A ground-state mean from energy bounds: the transverse-field Ising model on a star with four arms

Each site has a spin ½ with Pauli matrices X, Y, Z, and a string is a product of these. Enclose ⟨O⟩ in any ground state, for
  (a) H = −2Z₁Z₂ − 2Z₁Z₃ − 2Z₁Z₄ − 2Z₁Z₅ − X₁ − 2X₂ − 2X₃ − 2X₄ − 2X₅
    O = X₁ + X₂ + X₃ + X₄ + X₅
  (b) H = Z₁Z₂ + 2Z₁Z₃ + 2Z₁Z₄ + 2Z₁Z₅ − 2X₁ − 4X₂ − X₃ − X₄ − X₅
    O = −Z₁Z₂ − Z₁Z₃ − Z₁Z₄ − Z₁Z₅

Bounds are rounded outwards (lower ones down, upper ones up). Percentages come from the rounded numbers as printed.

(a) For an upper bound, start from the state with X₁ = X₂ = X₃ = X₄ = X₅ = 1. With c = cos θ and s = sin θ, U = exp(iθG/2) has U†PU = cP + i·sPG if P anticommutes with G. Apply U in turn for
  G = Z₁Y₄, c₁ = 4/5, s₁ = 3/5
  G = Z₁Y₅, c₂ = 4/5, s₂ = 3/5
  G = Z₁Y₃, c₃ = 4/5, s₃ = 3/5
  G = Z₁Y₂, c₄ = 4/5, s₄ = 3/5
Only products of the fixed strings have nonzero means in the starting state, so ⟨Z₁Z₂⟩ = s₄ = 3/5, ⟨Z₁Z₃⟩ = s₃ = 3/5, ⟨Z₁Z₄⟩ = s₁ = 3/5, ⟨Z₁Z₅⟩ = s₂ = 3/5, ⟨X₁⟩ = c₁c₂c₃c₄ = 256/625, ⟨X₂⟩ = c₄ = 4/5, ⟨X₃⟩ = c₃ = 4/5, ⟨X₄⟩ = c₁ = 4/5, ⟨X₅⟩ = c₂ = 4/5. This gives ⟨H⟩ = −2·(3/5) − 2·(3/5) − 2·(3/5) − 2·(3/5) − 256/625 − 2·(4/5) − 2·(4/5) − 2·(4/5) − 2·(4/5) = −11.6096.

If K = H + λO has ⟨K⟩ ≥ L in every state, then in a ground state λ⟨O⟩ is at least L minus the trial energy.

For λ = 1, K = −2Z₁Z₂ − 2Z₁Z₃ − 2Z₁Z₄ − 2Z₁Z₅ − X₂ − X₃ − X₄ − X₅. On any set of mutually anticommuting strings P, Σ⟨P⟩² ≤ 1, because the operator Σ⟨P⟩P has the mean Σ⟨P⟩² and squares to that same number. These inequalities can be added with weights. The weighted sets
  1 × {Z₁Z₂, X₂}
  1 × {Z₁Z₃, X₃}
  1 × {Z₁Z₄, X₄}
  1 × {Z₁Z₅, X₅}
add up to ⟨Z₁Z₂⟩² + ⟨Z₁Z₃⟩² + ⟨Z₁Z₄⟩² + ⟨Z₁Z₅⟩² + ⟨X₂⟩² + ⟨X₃⟩² + ⟨X₄⟩² + ⟨X₅⟩² ≤ 4. By Cauchy–Schwarz, with each squared coupling divided by its coefficient in that sum,
  ⟨K⟩² ≤ 4·(4 + 4 + 4 + 4 + 1 + 1 + 1 + 1) = 80,
so ⟨O⟩ ≥ (−√80 + 11.6096) ≥ 2.665.

For λ = −3/2, K = −2Z₁Z₂ − 2Z₁Z₃ − 2Z₁Z₄ − 2Z₁Z₅ − (5/2)X₁ − (7/2)X₂ − (7/2)X₃ − (7/2)X₄ − (7/2)X₅. The weighted sets
  1 × {Z₁Z₂, X₁}
  6 × {Z₁Z₂, X₂}
  1 × {Z₁Z₃, X₁}
  6 × {Z₁Z₃, X₃}
  1 × {Z₁Z₄, X₁}
  6 × {Z₁Z₄, X₄}
  1 × {Z₁Z₅, X₁}
  6 × {Z₁Z₅, X₅}
add up to 7⟨Z₁Z₂⟩² + 7⟨Z₁Z₃⟩² + 7⟨Z₁Z₄⟩² + 7⟨Z₁Z₅⟩² + 4⟨X₁⟩² + 6⟨X₂⟩² + 6⟨X₃⟩² + 6⟨X₄⟩² + 6⟨X₅⟩² ≤ 28. By Cauchy–Schwarz,
  ⟨K⟩² ≤ 28·(4/7 + 4/7 + 4/7 + 4/7 + (25/4)/4 + (49/4)/6 + (49/4)/6 + (49/4)/6 + (49/4)/6) = 4037/12,
so ⟨O⟩ ≤ (√(4037/12) − 11.6096)/(3/2) ≤ 4.489.

Hence 2.665 ≤ ⟨O⟩ ≤ 4.489, which is 18% of [−5, 5]. Numerically (uncertified) ⟨O⟩ ≈ 3.500.

(b) For an upper bound, take these blocks side by side (unnormalized, with Z = 1 on ↑):
  |↑⟩ + 5|↓⟩ on site 1, with ⟨X₁⟩ = 5/13, ⟨Z₁⟩ = −12/13
  5|↑⟩ + 4|↓⟩ on site 2, with ⟨X₂⟩ = 40/41, ⟨Z₂⟩ = 9/41
  4|↑⟩ + |↓⟩ on site 3, with ⟨X₃⟩ = 8/17, ⟨Z₃⟩ = 15/17
  4|↑⟩ + |↓⟩ on site 4, with ⟨X₄⟩ = 8/17, ⟨Z₄⟩ = 15/17
  4|↑⟩ + |↓⟩ on site 5, with ⟨X₅⟩ = 8/17, ⟨Z₅⟩ = 15/17
A term's mean is the product of its parts' means in the blocks. This gives ⟨H⟩ = (−12/13)·(9/41) + 2·(−12/13)·(15/17) + 2·(−12/13)·(15/17) + 2·(−12/13)·(15/17) − 2·(5/13) − 4·(40/41) − 8/17 − 8/17 − 8/17 ≤ −11.1729.

For λ = 1, K = Z₁Z₃ + Z₁Z₄ + Z₁Z₅ − 2X₁ − 4X₂ − X₃ − X₄ − X₅. The weighted sets
  10 × {X₂}
  2 × {Z₁Z₃, X₁}
  3 × {Z₁Z₃, X₃}
  2 × {Z₁Z₄, X₁}
  3 × {Z₁Z₄, X₄}
  2 × {Z₁Z₅, X₁}
  3 × {Z₁Z₅, X₅}
add up to 5⟨Z₁Z₃⟩² + 5⟨Z₁Z₄⟩² + 5⟨Z₁Z₅⟩² + 6⟨X₁⟩² + 10⟨X₂⟩² + 3⟨X₃⟩² + 3⟨X₄⟩² + 3⟨X₅⟩² ≤ 25. By Cauchy–Schwarz,
  ⟨K⟩² ≤ 25·(1/5 + 1/5 + 1/5 + 4/6 + 16/10 + 1/3 + 1/3 + 1/3) = 290/3,
so ⟨O⟩ ≥ (−√(290/3) + 11.1729) ≥ 1.340.

For λ = −2, K = 3Z₁Z₂ + 4Z₁Z₃ + 4Z₁Z₄ + 4Z₁Z₅ − 2X₁ − 4X₂ − X₃ − X₄ − X₅. The weighted sets
  6 × {Z₁Z₂, X₂}
  2 × {Z₁Z₃, X₁}
  3 × {Z₁Z₃, X₃}
  2 × {Z₁Z₄, X₁}
  3 × {Z₁Z₄, X₄}
  2 × {Z₁Z₅, X₁}
  3 × {Z₁Z₅, X₅}
add up to 6⟨Z₁Z₂⟩² + 5⟨Z₁Z₃⟩² + 5⟨Z₁Z₄⟩² + 5⟨Z₁Z₅⟩² + 6⟨X₁⟩² + 6⟨X₂⟩² + 3⟨X₃⟩² + 3⟨X₄⟩² + 3⟨X₅⟩² ≤ 21. By Cauchy–Schwarz,
  ⟨K⟩² ≤ 21·(9/6 + 16/5 + 16/5 + 16/5 + 4/6 + 16/6 + 1/3 + 1/3 + 1/3) = 3241/10,
so ⟨O⟩ ≤ (√(3241/10) − 11.1729)/2 ≤ 3.415.

Hence 1.340 ≤ ⟨O⟩ ≤ 3.415, which is 26% of [−4, 4]. Numerically ⟨O⟩ ≈ 2.480.